Choosing moments to bound the energy of a C₁₀H₁₀ hydrocarbon with one pentagon in the Pariser–Parr–Pople model

The molecule is C₁₀H₁₀, with the SMILES C=CC1=CC(=C)C=C1C=C. Its 10 carbons, numbered in that order, have one π orbital each, and the 10 bonds are 1–2–3–4–5–6, 7–8–9–10, 3–8 and 5–7. The Hamiltonian is H = −Σ tᵢⱼhᵢⱼ + U Σ nᵢ↑nᵢ↓ + Σ Vᵢⱼ(nᵢ − 1)(nⱼ − 1), where hᵢⱼ = Σσ (c†ᵢσ cⱼσ + h.c.) hops along a bond. The hopping tᵢⱼ is 2.2 eV on 2–3, 3–8, 4–5, 5–7 and 8–9, and 2.6 eV on the other bonds, with U = 11.13 eV. The geometry is idealized as flat, with bonds of 1.4 Å, regular rings, radial bonds from the rings and 120° angles in the chains; 1–2–3–8 and 3–8–9–10 are trans. The last sum has each pair of atoms once. At r Å apart, Vᵢⱼ is the Mataga–Nishimoto form U/(1 + Ur/14.4) rounded to 0.01 eV, which at the shortest distances gives 5.35 eV at 1.40 Å, 4.05 eV at 2.265 Å and 3.87 eV at 2.425 Å.

E₀ is the lowest energy of this finite lattice model with 10 π electrons. Which of nine families of constraints raise a lower bound on it most?

Bounds are rounded outwards (lower ones down, upper ones up). Unless stated otherwise, gaps and percentages come from the printed numbers.

The Hückel levels are −5.468, −3.428, −3.367, −1.607, −1.371, 0.748, 2.008, 3.035, 4.520 and 4.931 eV, so 10 free electrons close a shell below a gap of 2.119 eV, at a total of −30.48 eV. With the interaction, the best determinant found, which breaks spin symmetry with |n↑ − n↓| up to 0.66, gives E₀ ≤ −15.8028 eV, and a Lanczos vector of spin 0 over 63,504 determinants gives E₀ ≤ −18.5814 eV. Their difference, 2.7786 eV, serves as the correlation energy.

A ground state makes the matrix ⟨A†B⟩ positive semidefinite for A, B in any list of operators, and has ⟨A†(Σnᵢ − 10)⟩ = 0, so the least ⟨H⟩ under these conditions is a lower bound. The first list has 1, cᵢσ, nᵢ, nᵢ↑nᵢ↓, cᵢ↑cᵢ↓, the spins Sᵢ and their adjoints. Averaging over spin rotations and the symmetry (1↔10, 2↔9, 3↔8, 4↔7) leaves 183 unknown moments, and the bound is −30.3095 eV. No state has the optimal moments found. They make atom 2 empty, single and double with probabilities p₀ = 0.000, p₁ = 1.000 and p₂ = 0.000, for which Cauchy–Schwarz limits √(⟨h₁₂⟩² + ⟨h₂₃⟩²) to √(8p₁)(√p₀ + √p₂) = 0.00, yet they have √(1.820² + 0.791²) = 1.98.

At atom 3 the equations of motion are
  [c₃↑, H] = −2.2c₂↑ − 2.6c₄↑ − 2.2c₈↑ + 11.13n₃↓c₃↑ + φc₃↑,
  [n₃↓c₃↑, H] = 11.13n₃↓c₃↑ + φn₃↓c₃↑ − 2.2(n₃↓c₂↑ − S⁻₃c₂↓ + c†₂↓c₃↑c₃↓) − 2.6(n₃↓c₄↑ − S⁻₃c₄↓ + c†₄↓c₃↑c₃↓) − 2.2(n₃↓c₈↑ − S⁻₃c₈↓ + c†₈↓c₃↑c₃↓),
where φ = 5.35(n₂ − 1) + 5.35(n₄ − 1) + 5.35(n₈ − 1) + 4.05(n₅ − 1) + … is the potential of the other atoms.
They suggest some of these nine candidates, each taken together with adjoints, spin-rotated images and i ↔ j:
- Hubbard operators: nᵢ↓cᵢ↑ on the 10 atoms
- spin-flip hops: c†ᵢ↑cⱼ↓ on the 10 bonds
- triplet pairs: cᵢ↑cⱼ↑ on the 10 bonds
- spin-dressed electrons: Sᶻᵢcⱼ↑ + S⁻ᵢcⱼ↓ on the 10 bonds
- pair-dressed holes: c†ⱼ↓cᵢ↑cᵢ↓ on the 10 bonds
- spin-3/2 operators: S⁺ᵢcⱼ↓ on the 10 bonds
- spin-dressed Hubbard operators: Sᶻᵢ(nⱼ↓ − ½)cⱼ↑ + S⁻ᵢ(nⱼ↑ − ½)cⱼ↓ on the 10 bonds
- distant spin dressings: Sᶻᵢcₖ↑ + S⁻ᵢcₖ↓ on the 13 pairs i, k two bonds apart
- three-site density matrices: ρ ⪰ 0 on the 13 connected triples

Each round tries every candidate left. The table gives the share of the remaining gap that it closes, and the best is kept. A row ends when its family is kept. We stop after six rounds. Figures for sets whose bounds aren't printed use unrounded values.

candidate | round 1 | round 2 | round 3 | round 4 | round 5 | round 6
Hubbard operators | 78%
spin-flip hops | 11% | 0% | <0.1% | <0.1% | <0.1% | 0.3%
triplet pairs | 0% | 0% | 0% | 0% | 0% | 0%
spin-dressed electrons | 0% | 26% | 38%
pair-dressed holes | 52% | 5% | 11% | 8% | 7% | 8%
spin-3/2 operators | 0% | 0% | 0.1% | 0% | 0% | <0.1%
spin-dressed Hubbard operators | 0% | 9% | 18% | 14%
distant spin dressings | 0% | 18% | 21% | 10% | 12%
three-site density matrices | 72% | 38%

round | added | moments | largest block | seconds for the kept set | E₀ ≥ | gap/correlation energy
1 | Hubbard operators | 254 | 12 | 0.08 | −21.1759 | 93%
2 | three-site density matrices | 704 | 12 | 0.7 | −20.1981 | 58%
3 | spin-dressed electrons | 879 | 23 | 1.5 | −19.5898 | 36%
4 | spin-dressed Hubbard operators | 1182 | 34 | 2.8 | −19.4506 | 31%
5 | distant spin dressings | 1844 | 47 | 5.3 | −19.3505 | 28%
6 | pair-dressed holes | 2425 | 58 | 10 | −19.2908 | 26%

The spin-dressed electrons work together with the Hubbard operators: they raise the bound by under 0.001 eV in round 1, but by 0.674 eV in round 2. Once the Hubbard operators are in, the gain from three-site density matrices falls from 8.446 eV to 0.9778 eV. Leaving one family out of the final set multiplies its gap by 1.34 (Hubbard operators), 2.3 (three-site density matrices), 1.36 (spin-dressed electrons), 1.19 (spin-dressed Hubbard operators), 1.14 (distant spin dressings) and 1.08 (pair-dressed holes).

Here are some uncertified moments of the optima found, beside the symmetry-averaged trial state's. Spin correlations are left out where the energy needn't fix them yet.

moment | round 1 | round 2 | round 6 | trial state
⟨n₁⟩ | 0.998 | 0.999 | 1.002 | 1.001
⟨n₂⟩ | 0.987 | 0.993 | 0.997 | 0.998
⟨n₃⟩ | 1.011 | 1.001 | 1.006 | 1.004
⟨n₄⟩ | 1.008 | 1.021 | 1.026 | 1.026
⟨n₅⟩ | 1.004 | 0.992 | 0.983 | 0.982
⟨n₁↑n₁↓⟩ | 0.114 | 0.122 | 0.132 | 0.130
⟨n₂↑n₂↓⟩ | 0.146 | 0.153 | 0.151 | 0.146
⟨n₃↑n₃↓⟩ | 0.164 | 0.153 | 0.175 | 0.165
⟨n₄↑n₄↓⟩ | 0.130 | 0.142 | 0.170 | 0.162
⟨n₅↑n₅↓⟩ | 0.166 | 0.160 | 0.164 | 0.155
⟨h₁₂⟩ | 1.588 | 1.571 | 1.638 | 1.655
⟨h₂₃⟩ | 0.849 | 0.819 | 0.701 | 0.626
⟨h₃₄⟩ | 1.299 | 1.338 | 1.489 | 1.515
⟨h₃₈⟩ | 0.797 | 0.790 | 0.633 | 0.583
⟨h₄₅⟩ | 0.863 | 0.820 | 0.685 | 0.614
⟨S₁·S₂⟩ | – | −0.458 | −0.477 | −0.498
⟨S₂·S₃⟩ | – | −0.137 | −0.095 | −0.080
⟨S₃·S₄⟩ | – | −0.391 | −0.373 | −0.405
⟨S₃·S₈⟩ | – | −0.176 | −0.068 | −0.055

The mean occupations per one-electron orbital, each rounded on its own, are:

level | round 1 | round 2 | round 6 | trial state
−5.468 | 1.977 | 1.969 | 1.952 | 1.940
−3.428 | 1.936 | 1.929 | 1.897 | 1.867
−3.367 | 1.933 | 1.919 | 1.915 | 1.902
−1.607 | 1.733 | 1.795 | 1.815 | 1.809
−1.371 | 1.641 | 1.693 | 1.823 | 1.828
0.748 | 0.509 | 0.381 | 0.243 | 0.243
2.008 | 0.146 | 0.136 | 0.136 | 0.149
3.035 | 0.071 | 0.077 | 0.098 | 0.113
4.520 | 0.032 | 0.052 | 0.064 | 0.078
4.931 | 0.023 | 0.049 | 0.056 | 0.071

With the multipliers checked in interval arithmetic, the families kept give −19.2908 ≤ E₀ ≤ −18.5814 eV.